Is there a complete gap above band 1 of an oblique lattice with plane group p2?

An atom in the infinite continuum has H = −∇² + V with

V = −2 cos y + 2.5 cos(x + y).

The coordinates are the phases bᵢ·r of the cell's reciprocal basis, so ∇² = ∂x² + 0.5∂x∂y + 1.5∂y², with energies in units of ħ²b₁²/2m. Reciprocal vectors G = (h, j) have integer entries, and |G|² = h² + 0.5hj + 1.5j². Bound Δ = min E₂(k) − max E₁(k), over the whole Brillouin zone of the primitive cell. Γ is the point k = 0.

Bounds are rounded outwards (lower ones down, upper ones up), and squared distances are rounded up. Percentages and bounds on Δ come from the printed numbers, unless marked “before rounding” or “by slope”.

Term by term, V ≥ v = −(2×1 + 2.5×1) = −4.5. Treated as separate oscillators (uncertified), the wells give Δ ≈ 1.2.

well at (in units of π) | per primitive cell | V | curvatures κ | quanta √(2κ) | lowest level
(1, 0) | 1 | −4.50 | 0.736, 9.76 | 1.21, 4.42 | −1.69

Symmetry and time reversal leave 1/2 of the zone, a polygon with corners (3/23, −12/23), (−3/23, 12/23), (14/23, −10/23), (9/23, 10/23) and (9/23, −13/23), where |k|² ≤ 12/23. Plane waves up to a cutoff give upper bounds. On the rest H(k) ≥ d(G) = (|G| − |k|max)² − 4.5. If every d exceeds −0.8, subtracting Σ V|G⟩⟨G|V/(d + 0.8) over them (Schur) gives a lower matrix, whose levels below −0.8 are lower bounds at every k. Where a coarse search puts the edges, the two matrices give:

G² up to | waves | least d | E₁ at (1/2, −1/2) | E₂ at (1/2, 0)
4.5 | 13 | (√6 − 0.722)² − 4.5 ≈ −1.5 | ≤ −1.552, no lower bound | ≤ −0.646, no lower bound
9 | 27 | (√12 − 0.722)² − 4.5 ≈ 3.0 | [−1.987, −1.897] | [−1.028, −0.960]
18 | 51 | (√19.5 − 0.722)² − 4.5 ≈ 9.1 | [−1.9276, −1.9252] | [−0.9839, −0.9828]
37.5 | 101 | (√39 − 0.722)² − 4.5 ≈ 26.0 | [−1.926475, −1.926469] | [−0.983447, −0.983444]

With 101 waves, the symmetry points and corners show that Δ ≤ −0.983 + 1.927 = 0.944:

k | levels for V = 0 | E₁ | E₂
Γ | 0, 1 (×2) | [−1.945, −1.944] | [−0.876, −0.875]
(1/2, 0) | 1/4 (×2) | [−1.933, −1.932] | [−0.984, −0.983]
(0, 1/2) | 3/8 (×2) | [−1.939, −1.938] | [−0.887, −0.886]
(1/2, −1/2) | 1/2 (×2) | [−1.927, −1.926] | [−0.975, −0.974]
(3/23, −12/23) | 9/23 (×2) | [−1.937, −1.936] | [−0.902, −0.901]
(14/23, −10/23) | 12/23 (×3) | [−1.929, −1.928] | [−0.966, −0.965]

In between, use that H(k) − |k|² is affine in k. Cut the domain into six cells and freeze the lowest state of each centre. Its energy is at least E₁ and convex in k, so the corners prove E₁ ≤ −1.637:

corners | top Ritz value there
(0, 0), (−3/23, 12/23), (9/23, 10/23) | −1.773, −1.852, −1.800
(3/23, −12/23), (0, 0), (6/23, −1/23) | −1.767, −1.890, −1.882
(3/23, −12/23), (14/23, −10/23), (6/23, −1/23) | −1.821, −1.842, −1.817
(3/23, −12/23), (14/23, −10/23), (9/23, −13/23) | −1.871, −1.851, −1.923
(6/23, −1/23), (0, 0), (9/23, 10/23) | −1.896, −1.862, −1.732
(6/23, −1/23), (14/23, −10/23), (9/23, 10/23) | −1.907, −1.667, −1.637

For E₂, cut the domain afresh, and in each cell add to the lower matrix a large multiple of the projector on the centre's lowest state. That has rank one, so the least eigenvalue μ is still at most E₂. For any point c, μ − |k − c|² is concave in k, so its least value at the corners bounds the whole cell. With rounded entries this gives E₂ ≥ −1.331:

corners | μ there | c | squared distance to c | least difference
(0, 0), (−3/23, 12/23), (9/23, 10/23) | −0.886, −0.970, −0.999 | (0.16, 0.32) | 0.205, 0.117, 0.087 | −1.091
(3/23, −12/23), (0, 0), (6/23, −1/23) | −0.934, −0.912, −0.941 | (0.19, −0.28) | 0.099, 0.128, 0.098 | −1.040
(3/23, −12/23), (14/23, −10/23), (6/23, −1/23) | −0.906, −1.045, −0.978 | (0.42, −0.31) | 0.182, 0.048, 0.111 | −1.093
(3/23, −12/23), (14/23, −10/23), (9/23, −13/23) | −0.939, −0.994, −0.968 | (0.42, −0.47) | 0.096, 0.041, 0.016 | −1.035
(6/23, −1/23), (0, 0), (9/23, 10/23) | −0.952, −0.887, −0.966 | (0.26, 0.23) | 0.113, 0.177, 0.094 | −1.065
(6/23, −1/23), (14/23, −10/23), (9/23, 10/23) | −0.955, −1.085, −1.020 | (0.51, −0.03) | 0.065, 0.236, 0.311 | −1.331

Conversely, E₁ ≥ −1.926475 at (1/2, −1/2) and E₂ ≤ −0.983444 at (1/2, 0), so Δ ≤ 0.943031. The slack is the distance to that, as a share of its size. Now bisect the worst cell repeatedly, each half keeping its parent's bound if that is better. Here the corner values and distances aren't rounded. For comparison, the last column uses only that √(E + 4.5) has slope at most 1 in k, with at least as many cells.

cells | max E₁ ≤ | min E₂ ≥ | Δ ≥ | slack | time | Δ ≥, by slope
3 + 3 | −1.285 | −1.420 | −0.135 | 114% | 35 ms | −4.666
6 + 6 | −1.637 | −1.325 | 0.312 | 67% | 83 ms | −2.838
24 + 24 | −1.877 | −1.011 | 0.866 | 8.2% | 0.4 s | −0.566
100 + 100 | −1.9207 | −0.9842 | 0.9365 | 0.69% | 1.6 s | 0.241
400 + 400 | −1.926435 | −0.983447 | 0.942988 | 0.0046% | 7.0 s | 0.621

So 0.942988 ≤ Δ ≤ 0.943031, and the gap is complete. Before rounding, the cutoff's uncertainty in the two levels behind the upper bound makes up 15% of this interval. Discarding the cells whose bounds rule them out puts the minimum within 0.064 of (1/2, 0), up to symmetry. The oscillator estimate is about 1.3 times the gap.

The same proof at other depths gives:

V scaled by | max E₁ | min E₂ | Δ
0.25 | [0.140, 0.141] | [0.169, 0.174] | [0.028, 0.034]
0.5 | [−0.475, −0.473] | [−0.067, −0.062] | [0.406, 0.413]
0.75 | [−1.173, −1.172] | [−0.459, −0.457] | [0.713, 0.716]
1 | [−1.926475, −1.926435] | [−0.983447, −0.983444] | [0.942988, 0.943031]